Ground-state energy of soft matter on a line with the flat-topped repulsion exp(−(r/2.15)⁸)

Identical classical particles lie on a line at mean density 1, with the pair energy v(r) = exp(−(r/2.15)⁸). They may coincide. Bound e₀, the infimum of the energy per particle e over all periodic configurations, with any cell and any number of particles in it.

Bounds are rounded outwards (lower ones down, upper ones up) after allowing for numerical error, which can move even a round value. Unless stated otherwise, gaps come from the printed bounds.

Poisson summation gives, for any smooth and rapidly falling radial h,
e = [ĥ(0) − h(0)]/2 + ½ Σ n (v − h)(r) + ½ Σ m ĥ(k),
where n is the mean number of partners at distance r, m ≥ 0 is the Bragg intensity at |k| > 0 (1 for each reciprocal vector of a lattice), and transforms use exp(−2πik·x). The first term is Cohn and Kumar's bound if h ≤ v and ĥ ≥ 0. Numerically v̂(0) = 4.049, and v̂ dips to −0.72 at k = 0.35, so h = v isn't allowed. The evenly spaced crystal has its first Bragg shell at 1.000, and putting that at the dip would take (1.000/0.35) = 2.9 particles per site.

The best trial crystal from a wider scan, and four of its rivals, with each pair on a site costing v(0) = 1. Both v and e use the unrounded r, and e covers all shells, with the tail bounded.
crystal | per site | first three r (n) on other sites | v(r) | e, at most
evenly spaced | 3 | 3 (6), 6 (6), 9 (6) | 5.74×10⁻⁷, <10⁻¹², <10⁻¹² | 1.0001
evenly spaced | 4 | 4 (8), 8 (8), 12 (8) | <10⁻¹², <10⁻¹², <10⁻¹² | 1.501
evenly spaced | 1 | 1 (2), 2 (2), 3 (2) | 0.998, 0.571, 5.74×10⁻⁷ | 1.569
evenly spaced | 2 | 2 (4), 4 (4), 6 (4) | 0.571, <10⁻¹², <10⁻¹² | 1.642
evenly spaced | 5 | 5 (10), 10 (10), 15 (10) | <10⁻¹², <10⁻¹², <10⁻¹² | 2.01
Thick alternating slabs of two crystals do better: evenly spaced with 3 per site (volume 0.87 per particle, e ≤ 1.0269) and evenly spaced with 2 per site (volume 1.26 per particle, e ≤ 0.5568). The lever rule gives them 2/3 and 1/3 of the particles, so e₀ ≤ 0.8702.

A certificate of degree 3. With x = 0.15πr² and y = πk²/0.15, the transform takes x, x², x³ times e⁻ˣ to 0.5 − y, 0.75 − 3y + y², 1.875 − 11.25y + 7.5y² − y³ times 0.15^(−1/2) e⁻ʸ. So
h = (0.9996 + 0.1069x + 0.2121x² − 0.101x³) e⁻ˣ has
ĥ = 0.15^(−1/2) (1.02275 + 0.39305y − 0.5454y² + 0.101y³) e⁻ʸ.
Interval arithmetic proves h ≤ v and ĥ ≥ 0. It's nearly tight at r = 0 (v = 1.000, h = 0.9996), r = 2.57 (v = 0.01548, h = 0.01520) and k = 0.39 (ĥ = 0.00055). With ĥ(0) = 2.6407 it gives e₀ ≥ 0.820.

Higher degrees, verified in the same way, with the best of five widths. Gaps are relative to the upper bound. The shells (uncertified) are the first with a weight over 0.001 in the relaxed optimum, the cheapest n, m ≥ 0 that obey Poisson's formula to that degree. No configuration need have them.
degree | x/πr² | r (n) | k (m) | lower bound | gap | seconds (for that width)
3 | 0.15 | 0 (1.56), 2.571 (5.18) | 0.391 (2.02) | 0.8221 | 5.5% | 0.03
7 | 0.15 | 0 (1.57), 2.57 (5.14), 5.141 (5.14) | 0.389 (2), 0.778 (2) | 0.8247 | 5.2% | 0.05
Degrees 15, 27 and 41 gave no better verified bound. So 0.8247 ≤ e₀ ≤ 0.8702.

The gap, from unrounded values, shell by shell in the best trial state (within a slab, m is multiplied by its density):
crystal, per site | shell | n or m | share of gap
evenly spaced, 3 | r = 0 | 2 | under 0.1%
evenly spaced, 3 | r = 2.61 | 6 | 5.1%
evenly spaced, 3 | k = 0.383 | 2.3 | 0.9%
evenly spaced, 3 | k = 0.766 | 2.3 | under 0.1%
evenly spaced, 2 | r = 0 | 1 | under 0.1%
evenly spaced, 2 | r = 2.52 | 4 | 3.5%
evenly spaced, 2 | k = 0.397 | 1.59 | 0.5%
evenly spaced, 2 | k = 0.794 | 1.59 | under 0.1%
The density difference between the slabs, which is intensity near k = 0, supplies 90.0%. Farther shells supply under 0.1%.

The last h also proves e₀ ≥ 1.3247ρ − 0.5 at every density ρ. If no two particles are closer than r₀, h ≤ v is only needed beyond it, and degree 41 gives e ≥ 0.8279 for r₀ = 0.05, e ≥ 0.8374 for r₀ = 0.1 and e ≥ 0.8808 for r₀ = 0.2. So no configuration that keeps all particles 0.2 apart can reach e₀.

The relaxed optimum ignores that particles are indivisible. Its shells, unrounded, give the count X in a random interval of length 2.6 the variance 0.076, but an integer with that mean has at least 0.24. Averaging (X − 2)(X − 3) ≥ 0 gives Yamada's condition Σ n γ(r) ≥ 4.4, where γ is the overlap of two such windows, which ends at r = 2.6. So h + λγ ≤ v adds 2.2λ to the bound. With λ ≈ 0.37 and a new h of degree 7, 0.8384 ≤ e₀ ≤ 0.8702, which closes 30% of the gap. The first shells move to r (n) = 0 (1.5), 2.5 (5), 4.996 (5).